The order of the low levels of BeHeH⁵⁺ (isosceles triangle with apex angle 120°, R = 2 bohr)

Two electrons move in the continuum around fixed nuclei: Be and H are each a distance R from He, at an angle of 120°, where R = 2. In atomic units Ĥ = h₁ + h₂ + 1/r₁₂, with h = −∇²/2 − 4/r_Be − 2/r_He − 1/r_H. Energies omit the nuclear repulsion, 2/2 + 8/2 + 4/3.464 ≈ 6.155. The point group is Cs, with Be at (1.03, 0, 0), He at (−0.91, −0.48, 0) and H at (−2.30, 0.96, 0). Levels are numbered 1¹A′, 2¹A′, … in each sector. How much of their order can be proved?

Bounds are rounded outwards (lower ones down, upper ones up). Gaps come from the printed numbers.

The states of h below −1.26 are counted by the eigenvalues above 1 of its Birman–Schwinger kernel. Expanding that in 1950 Sturmians, with a bound on the rest, shows that eigenvalue number 26 is at most 0.973, so there are only 25: 17×a′ + 8×a″. Gaussian orbitals |i⟩ approximate those, and 6×a′ + 2×a″ more allow for correlation. Bounds on their residuals prove h ≥ Σ eᵢ|i⟩⟨i| − 1.26(1 − P), where P projects on all 33. These are the main ones used below, with their radius about the centre of charge, their mean inverse distance from each kind of centre (which shows where they sit) and their e:

orbital | √⟨r²⟩ | ⟨1/r_Be⟩ | ⟨1/r_He⟩ | ⟨1/r_H⟩ | e
1a′ | 1.11 | 4.00 | 0.50 | 0.29 | −9.297
2a′ | 1.17 | 0.61 | 1.88 | 0.48 | −4.593
3a′ | 1.49 | 0.98 | 0.57 | 0.34 | −3.276
1a″ | 1.53 | 1.00 | 0.52 | 0.30 | −3.257
4a′ | 1.4 | 0.98 | 0.96 | 0.40 | −3.219
5a′ | 2.1 | 1.04 | 0.38 | 0.25 | −2.974
6a′ | 2.2 | 0.46 | 0.68 | 0.96 | −2.634

Without repulsion a configuration has its bare energy, the sum of its e. A state with an electron outside P is only known to lie above −9.297 − 1.26 = −10.557, a ceiling on every bound from these orbitals. Bazley's projection restores part of the repulsion: by Cauchy–Schwarz, 1/r₁₂ is at least the operator that is (Q r₁₂ Q)⁻¹ on a set Q of configurations and 0 elsewhere, so that replacement lowers every level. Here Q holds all 1089 products, and the true Ĥ in the same space gives upper bounds (25 s). Each gap is relative to the level's distance below the one-electron ion at −9.292.

level | leading configuration (uncertified) | its bare energy | lower | upper | gap
1¹A′ | (1a′)² 98% | −9.297 − 9.297 = −18.594 | −16.472 | −16.227 | 3.5%
1³A′ | 1a′ 2a′ 98% | −9.297 − 4.593 = −13.890 | −13.333 | −13.323 | 0.25%
2¹A′ | 1a′ 2a′ 97% | −9.297 − 4.593 = −13.890 | −13.317 | −13.303 | 0.35%
2³A′ | 1a′ 3a′ 72% | −9.297 − 3.276 = −12.573 | −11.809 | −11.789 | 0.80%
3³A′ | 1a′ 4a′ 79% | −9.297 − 3.219 = −12.516 | −11.781 | −11.752 | 1.2%
3¹A′ | 1a′ 3a′ 58% | −9.297 − 3.276 = −12.573 | −11.778 | −11.751 | 1.1%
1³A″ | 1a′ 1a″ 92% | −9.297 − 3.257 = −12.554 | −11.750 | −11.724 | 1.1%
1¹A″ | 1a′ 1a″ 86% | −9.297 − 3.257 = −12.554 | −11.704 | −11.663 | 1.7%
4¹A′ | 1a′ 4a′ 68% | −9.297 − 3.219 = −12.516 | −11.696 | −11.626 | 3.0%
4³A′ | 1a′ 5a′ 47% | −9.297 − 2.974 = −12.271 | −11.523 | −11.501 | 1.0%
5¹A′ | 1a′ 6a′ 42% | −9.297 − 2.634 = −11.931 | −11.479 | −11.438 | 1.9%
5³A′ | 1a′ 5a′ 44% | −9.297 − 2.974 = −12.271 | −11.440 | −11.412 | 1.3%

The same calculation puts every other level at −11.380 or above, so exactly 6·1 + 6·3 = 24 states lie lower, counting each level's spin and spatial degeneracy. The proved order is 1¹A′ < 1³A′ < 2¹A′ < 2³A′ < {3³A′, 3¹A′} < 1³A″ < {1¹A″, 4¹A′} < 4³A′ < {5¹A′, 5³A′}, with overlapping enclosures in braces. Repulsion puts 3³A′ below 1¹A″, although 1a′ 4a′ starts 0.038 above 1a′ 1a″.

Separate Temple–Lehmann bounds with correlated Gaussians narrow 1¹A′ to [−16.2430545, −16.2430277], 1³A′ to [−13.324022, −13.323920] and 1³A″ to [−11.72991, −11.72870].

Where one configuration makes up at least half of both a triplet and a singlet of the same symmetry, the best of these enclosures test Hund's rule. The means are those of the pure configuration in each spin:

configuration | levels | ⟨r₁₂⟩ | ⟨1/r₁₂⟩ | singlet − triplet | lower level
1a′ 2a′ | 1³A′, 2¹A′ | 1.92, 1.90 | 0.582, 0.615 | [0.006920, 0.021022] | triplet
1a′ 3a′ | 2³A′, 3¹A′ | 1.39, 1.33 | 0.880, 1.01 | [0.011, 0.058] | triplet
1a′ 4a′ | 3³A′, 4¹A′ | 1.59, 1.54 | 0.815, 0.976 | [0.056, 0.155] | triplet
1a′ 1a″ | 1³A″, 1¹A″ | 1.35, 1.28 | 0.901, 1.03 | [0.02470, 0.06691] | triplet